Closed-walk bounds for the Γ-matrix Kitaev model on a bond-depleted triangular lattice, K = (1, 1, 1, 1)

Spins 3/2, each with five anticommuting Hermitian matrices Γ that square to 1, sit on an infinite triangular lattice with 1/3 of its bonds removed. Its 2D cell has three sites (A, B, C), and C(−1,1) is C shifted by (−1,1) cells. Each cell's six bonds form four symmetry classes:
class 1, K₁ = 1: A–C, A–C(−1,1) (making chains)
class 2, K₂ = 1: A–B, A–B(−1,1) (making chains)
class 3, K₃ = 1: A–B(−1,0) (making dimers)
class 4, K₄ = 1: B–C (making dimers)
A site uses a different Γ for each of its bonds in H = Σ K ΓᵢΓⱼ. Bound the ground-state energy per site, e, without assuming a flux sector.

Bounds are rounded outwards (lower ones down, upper ones up). Gaps come from the printed bounds.

Kitaev's mapping turns H into free Majorana fermions with conserved bond signs uᵢⱼ = −uⱼᵢ = ±1. For the best signs, e = −⟨|ε|⟩/2, averaged over the eigenvalues ε of Mᵢⱼ = iKuᵢⱼ. Row sums show |ε| ≤ 5. The moments μₙ = ⟨εⁿ⟩ count closed walks, and odd loops cancel against their reverses. Let w₁, w₂, w₃ be the mean product of iu around these loops, from −1 (π flux) to 1:
w₁: A–B–A(1,−1)–C, one square a cell
w₂: A–B–A(1,0)–B(0,1)–A(0,1)–B(−1,1), one hexagon a cell
w₃: A–B–A(1,0)–C(0,1)–A(0,1)–B(−1,1), one hexagon a cell
With ΣK² = 5 at A, 4 at B and 3 at C,
  μ₂ = 4
  μ₄ = 88/3 + (8/3)w₁
  μ₆ = 252 + 48w₁ + 4w₂ + 4w₃
  μ₈ = 7016/3 + (2032/3)w₁ + 112w₂ + (320/3)w₃ + 64v
where −1 ≤ v ≤ 1 averages the eleven further loops a cell that 8 steps can trace.

Cauchy–Schwarz gives e ≥ −√μ₂/2 ≥ −1.0000. An even polynomial that touches t = |ε| from above at 1 and 3 uses more:
  171 + 235t² − 23t⁴ + t⁶ − 384t = (t − 1)²(t − 3)²(19 + 8t + t²) ≥ 0.
Averaging gives 384⟨|ε|⟩ ≤ 2065/3 − (40/3)w₁ + 4w₂ + 4w₃, which is at most 2129/3, at w₁ = −1, w₂ = 1 and w₃ = 1. So e ≥ −2129/2304 > −0.9241.

For a trial sector, take u = 1 along each bond as listed, but −1 on A–C and A(0,1)–B(0,1), repeated by (1,0) and (1,−2). Then w₁ = −1, w₂ = −1 and w₃ = 1, and this sector has μ₄ = 80/3 and μ₆ = 204. Hölder's inequality gives e ≤ −√(μ₂³/μ₄)/2 ≤ −0.7745, and polynomials under |ε| of degree 8, 12 and 60 give −0.8498, −0.8666 and −0.8885. An uncertified band sum is −0.8887.

Any even polynomial above |ε| on [0, 5] bounds e from below once every loop is given its worst flux. A linear program picks one of each degree, and Sturm's theorem checks it. An entry keeps the bound of an earlier polynomial, of the same or a lower degree, where that is higher. The last two columns describe the uncertified optimum, and like the gap they use the loop relations.
degree | loop types | e ≥ | with loop relations | relative gap to −0.8885 | touches at t | w₁, w₂, w₃
2 | 0 | −1.0000 | −1.0000 | 13% | 2.0 | –
4 | 1 | −0.9714 | −0.9714 | 9.3% | 1.9, 5.0 | −1
6 | 3 | −0.9185 | −0.9093 | 2.3% | 1.1, 2.8 | −1, 1, −1
8 | 10 | −0.9160 | −0.9070 | 2.1% | 1.1, 2.8, 5.0 | −1, −1, 1
10 | 25 | −0.9098 | −0.8955 | 0.79% | 0.8, 2.2, 3.0 | −0.92, −0.92, 1
12 | 136 | −0.9098 | −0.8940 | 0.62% | 0.8, 2.0, 2.9, 5.0 | −0.93, −0.79, 0.86
Loops of types 1 and 2 merge into one of type 3, whose sign is their product. That relation requires −w₁ + w₂ + w₃ ≤ 1. Without the relations, the optimum at degree 6 has w₁ = −1, w₂ = 1 and w₃ = 1, which makes the left side 3.

The best lower bound is the table's entry for degree 12 with loop relations, from a separate polynomial that isn't printed. So −0.8940 ≤ e ≤ −0.8885. At degree 12 with the loop relations, w₁ ≥ −0.42 would force e ≥ −0.8883, so over 71% of those squares have π flux. The 0.0055 between the bounds is too wide for this energy argument to fix the sign of w₂ or w₃.